Ground-state energy of soft matter in 8 dimensions with the contact repulsion max(0, 1 − r/2)^(3/2)

Identical classical particles lie in 8 dimensions at mean density 1, with the pair energy v(r) = max(0, 1 − r/2)^(3/2). They may coincide. Bound e₀, the infimum of the energy per particle e over all periodic configurations, with any cell and any number of particles in it.

Bounds are rounded outwards (lower ones down, upper ones up) after allowing for numerical error, which can move even a round value. Unless stated otherwise, gaps come from the printed bounds, and shares of the gap are rounded so that they add up.

Poisson summation gives, for any smooth and rapidly falling radial h,
e = [ĥ(0) − h(0)]/2 + ½ Σ n (v − h)(r) + ½ Σ m ĥ(k),
where n is the mean number of partners at distance r, m ≥ 0 is the Bragg intensity at |k| > 0 (1 for each reciprocal vector of a lattice), and transforms use exp(−2πik·x). The first term is Cohn and Kumar's bound if h ≤ v and ĥ ≥ 0. Numerically v̂(0) = 49.14, and v̂ dips to −0.23 at k = 0.87, so h = v isn't allowed. The E₈ crystal has its first Bragg shell at 1.414, and putting that at the dip would take (1.414/0.87)⁸ = 49 particles per site.

The best trial crystal from a wider scan, and four of its rivals, with each pair on a site costing v(0) = 1. Both v and e use the unrounded r, and e covers all shells, with the tail bounded.
crystal | per site | first three r (n) on other sites | v(r) | e, at most
E₈ | 16 | 2 (3840), 2.828 (34560), 3.464 (107520) | 0, 0, 0 | 7.501
E₈ | 17 | 2.015 (4080), 2.85 (36720), 3.49 (114240) | 0, 0, 0 | 8.01
E₈ | 15 | 1.984 (3600), 2.806 (32400), 3.436 (100800) | 0.000720, 0, 0 | 8.30
E₈ | 18 | 2.03 (4320), 2.87 (38880), 3.515 (120960) | 0, 0, 0 | 8.51
E₈ | 19 | 2.043 (4560), 2.89 (41040), 3.539 (127680) | 0, 0, 0 | 9.01

A certificate of degree 3. With x = 0.5πr² and y = πk²/0.5, the transform takes x, x², x³ times e⁻ˣ to 4 − y, 20 − 10y + y², 120 − 90y + 18y² − y³ times 0.5^(−4) e⁻ʸ. So
h = (0.881 + 0.111x + 0.057x² − 0.0155x³) e⁻ˣ has
ĥ = 0.5^(−4) (0.605 + 0.714y − 0.222y² + 0.0155y³) e⁻ʸ.
Interval arithmetic proves h ≤ v and ĥ ≥ 0. It's nearly tight at r = 0.34 (v = 0.7562, h = 0.7530), r = 2 (v = 0, h = −3.002×10⁻⁵) and k = 1.09 (ĥ = 0.00011). With ĥ(0) = 9.6800 it gives e₀ ≥ 4.3.

Higher degrees, verified in the same way, with the best of five widths. Gaps are relative to the upper bound. The shells (uncertified) are the first with a weight over 0.001 in the relaxed optimum, the cheapest n, m ≥ 0 that obey Poisson's formula to that degree. No configuration need have them.
degree | x/πr² | r (n) | k (m) | lower bound | gap | seconds (for that width)
3 | 0.5 | 0.335 (11.9), 1.999 (4374) | 1.089 (341) | 4.49 | 40% | 0.04
7 | 0.5 | 0.324 (16.3), 1.999 (3878), 2.895 (5.03×10⁴) | 1.007 (221), 1.482 (2478) | 6.23 | 17% | 0.04
15 | 0.5 | 0.317 (17.1), 1.999 (3778), 2.809 (32055) | 0.994 (209), 1.426 (1738) | 6.613 | 12% | 0.07
27 | 0.8 | 0.311 (17.1), 1.999 (3771), 2.801 (3.03×10⁴) | 0.993 (208), 1.421 (1687) | 6.646 | 11% | 0.2
41 | 1.2 | 0.311 (17.1), 1.999 (3771), 2.801 (3.03×10⁴) | 0.993 (208), 1.421 (1684) | 6.647 | 11% | 0.3
So 6.647 ≤ e₀ ≤ 7.501.

The gap, from unrounded values, shell by shell in the best trial state:
shell | n or m | share of gap
r = 0 | 15 | 92.6%
r = 2 | 3840 | 0.8%
r = 2.828 | 34560 | 0.6%
k = 1 | 240 | 0.9%
k = 1.414 | 2160 | 0.2%
k = 1.732 | 6720 | 1.1%
Farther shells supply 3.8%.

The last h also proves e₀ ≥ 7.0944ρ − 0.4474 at every density ρ. If no two particles are closer than r₀, h ≤ v is only needed beyond it, and degree 41 gives no gain for r₀ = 0.3, e ≥ 7.038 for r₀ = 0.5 and e ≥ 10.96 for r₀ = 0.7. So no configuration that keeps all particles 0.7 apart can reach e₀.